Two qubits with XX coupling, and one mode with transverse coupling

With Pauli matrices X, Y, Z and an untruncated oscillator a, in units of a's quantum,
H = 1.5(Z₁ + Z₂) + 0.25X₁X₂ + a†a + 0.5(X₁ − X₂)(a + a†).
Bound the ground energy E from below, by sums of squares and by constraints on the ground state's moments.

Bounds are rounded outwards (lower ones down, upper ones up). Gaps and percentages come from the printed numbers, unless stated otherwise.

H is real and commutes with Z₁Z₂(−1)^(a†a) and the relabelling (2 → 1, 1 → 2, a → −a). A Ritz state with up to 8 quanta gives E ≤ −3.18409367, which is S ≈ 0.174 below the uncoupled level at −3.010. Dropping the square A†A with A = 0.5(X₁ − X₂) + a leaves −0.5 + 1.5(Z₁ + Z₂) + 0.75X₁X₂, so E ≥ −3.5924, a gap of 2.3 S.

Any other squares A†A may be dropped too, if what remains acts on the qubits alone. Letting A combine a, a† and qubit operators of the same symmetry gives −3.1932, closing 98% of that gap. Further terms in A, the best pair first, with the runners-up in brackets:
X₁X₂a and X₁X₂a†: −3.18439, 99.9% closed (in their place, the pair with Z₁Z₂a would reach about −3.18530 and that with Y₁Y₂a −3.18607).

Pruned and rounded, such a certificate is H = R + Σ Qᵢⱼvᵢ†vⱼ, with Q positive semidefinite and given by its lower triangle:
v = (X₁ − X₂, i(Y₁ − Y₂), a, a†),
Q = [0.36; −0.341, 0.346; 0.327, −0.195, 0.873; 0.173, −0.195, 0, 0.127].
Expanding reproduces H's terms with oscillators, here up to adjoints and relabelling:
X₁a: 0.327 + 0.173 = 0.5
a†a: 0.873 + 0.127 = 1
iY₁a: 0.195 − 0.195 = 0
What remains is R = −1.539 + 0.818(Z₁ + Z₂) + 0.97X₁X₂ + 0.692Y₁Y₂, whose lowest eigenvalue gives E ≥ −3.201. This short version closes 96% of the first gap.

Allowing every A that is linear in the oscillator is the same as minimizing ⟨H⟩ over moments of degree 2 with all ⟨A†A⟩ ≥ 0, and gives −3.184119. An eigenstate also has ⟨[H, O]⟩ = 0, which that optimum violates. For example, with shares from unrounded bounds:
[H, X₁a] = −0.5 + 0.5X₁X₂ − X₁a + 3iY₁a has the mean 2.4e-4. Imposed alone, it closes under 1% of what is left.
[H, iY₁Z₂a] = −0.5(Y₁Y₂ + Z₁Z₂) + 3X₁Z₂a − iY₁Z₂a − Y₁Y₂a² − Y₁Y₂a†a − Z₁Z₂a² − Z₁Z₂a†a has the mean 2.6e-4. Imposed alone, it closes under 1% of what is left.
A ground state has ⟨O†[H, O]⟩ ≥ 0 as well, since O cannot lower its energy. One case limits the fourth moment:
O = a²: ⟨X₁a†²a − X₂a†²a + 2a†²a²⟩ ≤ 0.

In the table O runs over the products whose commutator fits the degree, and ⟨Oᵢ†[H, Oⱼ]⟩ is a positive matrix. A row keeps the bound from a subset of its constraints if that came out higher.
constraints | moments | lower bound | gap/S | time
degree 2: squares | 19 | −3.184119 | 1.5e-4 | 20 ms
and [H, O] | 19 | −3.1841020 | 4.8e-5 | 20 ms
and O†[H, O] | 19 | −3.1841020 | 4.8e-5 | 40 ms
degree 4: squares alone | 44 | −3.184119 | 1.5e-4 | 30 ms
and O†[H, O] for O = a² | 44 | −3.1840969 | 1.9e-5 | 30 ms
and [H, O] | 44 | −3.1840951 | 8.2e-6 | 40 ms
and O†[H, O] | 44 | −3.18409371* | 2.3e-7 | 90 ms
*Proved, but the solver was too inaccurate to tell whether these constraints give more.
Squares of degree 4 alone gain nothing, as their quartic terms cannot cancel. The solver's residuals are bounded with the ground state's ‖aᵏψ‖ ≤ 1, which follows from taking those powers for O. Maximizing ⟨H⟩ under the last row's constraints gives E ≤ −3.1840936 with no trial state.

With ⟨H⟩ held below the Ritz bound, the sixth row encloses these moments of the equal mixture of ground states:
moment | first row's optimum (uncertified) | proved
⟨Z₁⟩ | −0.935 | [−0.9354, −0.9353]
⟨X₁X₂⟩ | −0.188 | [−0.1881, −0.1880]
⟨X₁a⟩ | −0.213 | [−0.2131, −0.2130]
⟨a²⟩ | 0.213 | [0.2130, 0.2131]
⟨a†a⟩ | 0.095 | [0.0949, 0.0951]